3-state Potts model on the lattice of A15 chains, with J₁, J₂, J₃ and J₄

The infinite lattice of A15 chains has sites (0,2,−1), (2,−1,0), (2,1,0), (0,2,1), (−1,0,2), (1,0,2), repeated with periods (4,0,0), (0,4,0) and (0,0,4), with metric R² = x² + y² + z². Each site has one of 3 colours s, and H = Σ J δ(sᵢ, sⱼ), counting each pair once, with couplings labelled by symmetry class.

class | R² | example | pairs per site
1 | 4 | (2,−1,0) to (2,1,0) | 1
2 | 6 | (2,1,0) to (0,2,1) | 4
3 | 14 | (−2,1,0) to (1,0,2) | 8
4 | 16 | (−2,1,0) to (2,1,0), no site at its midpoint | 2

Bound the ground-state energy per site, E₀, for (J₁, J₂, J₃, J₄) = (3, −1, 1, 1), (6, 7, 1, 1) and (−3, 1, −1, 2).

With spatial averages P = ⟨δ(sᵢ, sⱼ)⟩, the energy per site is E = J₁P₁ + 4J₂P₂ + 8J₃P₃ + 2J₄P₄. An inequality that holds in every state of a small cluster can be averaged over all the cluster's symmetry images. That makes it a linear constraint on these moments in any configuration, periodic or not. Below, a, b, c, … are the values on a cluster's sites, in order, and brackets give the classes of their pairs. Each step adds a constraint that the last optimum violates, and minimizes E again. The steps were picked from a wider search, with the final certificate known.

For (3, −1, 1, 1), E = 3P₁ − 4P₂ + 8P₃ + 2P₄. Term by term, E ≥ −4 at the moments (P₁, P₂, P₃, P₄) = (0, 1, 0, 0).
On the triangle a (−2,1,0), b (2,1,0), c (0,2,1) [ac, bc in class 2; ab in 4], weights 1, 1, −1 give ⟨Σ N²⟩ = 3 − 4P₂ + 2P₄ ≥ 1, or L₁ = 1 − 2P₂ + P₄ ≥ 0. Here N is the total weight of the sites of one colour, and 3 integers with a given sum have the least Σ N² when as equal as possible. It was −1 at the last optimum; now linear programming gives E ≥ −2 at (0, 1, 0, 1).
On the triangle a (−2,1,0), b (0,2,1), c (1,0,2) [ab, bc in 2; ac in 3], weights 1, −1, 1 give ⟨Σ N²⟩ = 3 − 4P₂ + 2P₃ ≥ 1, or L₂ = 1 − 2P₂ + P₃ ≥ 0. It was −1, but (0, 1/2, 0, 0) still reaches −2.
On the tetrahedron a (1,0,−2), b (−2,−1,0), c (−2,1,0), d (1,0,2) [bc in 1; ab, ac, bd, cd in 3; ad in 4], unit weights give ⟨Σ N²⟩ = 4 + 2P₁ + 8P₃ + 2P₄ ≥ 4+1+1, or L₃ = −1 + P₁ + 4P₃ + P₄ ≥ 0. It was −1; now E ≥ −2/5 at (0, 3/5, 1/5, 1/5).
On (2,−1,0), (2,1,0), (1,0,2) [ab in 1; ac, bc in 2], weights 1, 1, −1 give ⟨Σ N²⟩ = 3 + 2P₁ − 4P₂ ≥ 1, or L₄ = 1 + P₁ − 2P₂ ≥ 0. It was −1/5; now E ≥ −1/6 at (1/6, 7/12, 1/6, 1/6).
The certificate is E + 1/6 = (1/6)L₁ + (2/3)L₂ + (11/6)L₃ + (7/6)L₄, in which no term is negative. From above, a search of periodic cells suggests colour 1 at (−2,1,0), (2,3,0), (0,2,1), (−1,0,2), (1,4,2), (0,−2,3); colour 2 at (3,0,−2), (2,−1,0), (0,−2,1), (1,0,2), (0,2,3), (2,1,4); otherwise colour 3, with periods (4,4,4), (4,−4,4), (−4,4,4) (24-site cell). Per cell 4 of 24, 56 of 96, 32 of 192 and 8 of 48 pairs are alike, which matches the optimum, so E₀ = −1/6.
Relative to the ordering energy (a uniformly random configuration’s energy minus this one’s), 3 + 1/6 = 19/6, the gap went 121%, 58%, 58%, 7.4%, 0, and dropping one constraint reopens it to 1.1% (L₁), 11% (L₂), 58% (L₃) or 7.4% (L₄). As P₄ = 1/6 + (5/6)L₁ − (2/3)L₂ + (1/6)L₃ − (1/6)L₄, any configuration within ε of E₀ has 1/6 − ε ≤ P₄ ≤ 1/6 + 5ε.

For (6, 7, 1, 1), E = 6P₁ + 28P₂ + 8P₃ + 2P₄. With L₁ to L₄, E ≥ 2 at (0, 0, 0, 1).
On the tetrahedron a (2,−1,0), b (2,1,0), c (0,2,1), d (1,0,2) [ab in 1; ad, bc, bd, cd in 2; ac in 3], unit weights give ⟨Σ N²⟩ = 4 + 2P₁ + 8P₂ + 2P₃ ≥ 4+1+1, or L₅ = −1 + P₁ + 4P₂ + P₃ ≥ 0. It was −1; now E ≥ 6 at (1, 0, 0, 0).
On the tetrahedron a (−2,1,0), b (2,1,0), c (0,2,1), d (1,0,2) [ac, bc, bd, cd in 2; ad in 3; ab in 4], unit weights give ⟨Σ N²⟩ = 4 + 8P₂ + 2P₃ + 2P₄ ≥ 4+1+1, or L₆ = −1 + 4P₂ + P₃ + P₄ ≥ 0. It was −1; now E ≥ 29/4 at (0, 3/16, 1/4, 0).
On the tetrahedron a (2,−1,0), b (2,1,0), c (1,0,2), d (3,0,2) [ab, cd in 1; ac, ad, bc, bd in 2], unit weights give ⟨Σ N²⟩ = 4 + 4P₁ + 8P₂ ≥ 4+1+1, or L₇ = −1 + 2P₁ + 4P₂ ≥ 0. It was −1/4; now E ≥ 22/3 at (1/6, 1/6, 1/6, 1/6).
On a (2,−1,0), b (2,1,0), c (0,2,1), d (1,0,2), e (3,0,2) [ab, de in 1; ad, ae, bc, bd, be, cd in 2; ac, ce in 3], unit weights give ⟨Σ N²⟩ = 5 + 4P₁ + 12P₂ + 4P₃ ≥ 4+4+1, or L₈ = −1 + P₁ + 3P₂ + P₃ ≥ 0. It was −1/6; now E ≥ 8 at (1/2, 0, 1/2, 1/2).
The certificate is E − 8 = 2L₆ + 6L₈ + 2P₂. Take colour 1 where x ≡ 1, 3 mod 4; colour 2 for 0; otherwise colour 3 (6-site cell). Per cell 6 of 6, 0 of 24, 0 of 48 and 12 of 12 pairs are alike, and the moments are (1, 0, 0, 1), so E₀ = 8.
Relative to the ordering energy, 44/3 − 8 = 20/3, the gap went 90%, 30%, 11%, 10%, 0, and dropping one constraint reopens it to 30% (L₆) or 10% (L₈).

For (−3, 1, −1, 2), E = −3P₁ + 4P₂ − 8P₃ + 4P₄. With L₁ to L₈, E ≥ −11 at (1, 0, 1, 0).
On (−2,1,0), (2,1,0), (0,2,3) [ac, bc in 3; ab in 4], weights 1, 1, −1 give ⟨Σ N²⟩ = 3 − 4P₃ + 2P₄ ≥ 1, or L₉ = 1 − 2P₃ + P₄ ≥ 0. It was −1; now E ≥ −7 at (1, 0, 1, 1).
On (2,−1,0), (2,1,0), (0,2,1) [ab in 1; bc in 2; ac in 3], weights −1, 1, 1 give ⟨Σ N²⟩ = 3 − 2P₁ + 2P₂ − 2P₃ ≥ 1, or L₁₀ = 1 − P₁ + P₂ − P₃ ≥ 0. It was −1; now E ≥ −43/8 at (5/8, 1/8, 1/2, 0).
On the tetrahedron a (1,0,−2), b (2,1,0), c (2,3,0), d (1,0,2) [bc in 1; ab, bd in 2; ac, cd in 3; ad in 4], weights 1, 1, −1, 1 give ⟨Σ N²⟩ = 4 − 2P₁ + 4P₂ − 4P₃ + 2P₄ ≥ 1+1, or L₁₁ = 1 − P₁ + 2P₂ − 2P₃ + P₄ ≥ 0. It was −3/8; now E ≥ −5 at (1, 1/2, 1/2, 0).
The certificate is E + 5 = 2L₉ + 2L₁₀ + L₁₁ + P₄. Take colour 1 at (0,2,−1), (−2,−1,0), (−2,1,0), (−2,3,0), (0,2,1), (−1,0,2), (1,0,2), (3,0,2), (5,0,2), (0,2,3), (2,1,4), (0,2,5); otherwise colour 2, with periods (4,4,4), (4,−4,4), (−4,4,4) (24-site cell). Per cell 24 of 24, 48 of 96, 96 of 192 and 0 of 48 pairs are alike, which matches the optimum, so E₀ = −5.
Relative to the ordering energy, −1 + 5 = 4, the gap went 150%, 50%, 9.4%, 0, and dropping one constraint reopens it to 25% (L₉) or 9.4% (L₁₁). Dropping just L₁₀ costs nothing. For general couplings the multipliers are −2J₂ − 4J₃ on L₉, −2J₁ − 4J₂ on L₁₀, J₁ + 4J₂ on L₁₁ and 4J₃ + 2J₄ − J₁ − 2J₂ on P₄. Varying J₄ alone, the proof holds for J₄ ≥ 3/2.

The searches whose results were kept took 0.4 s.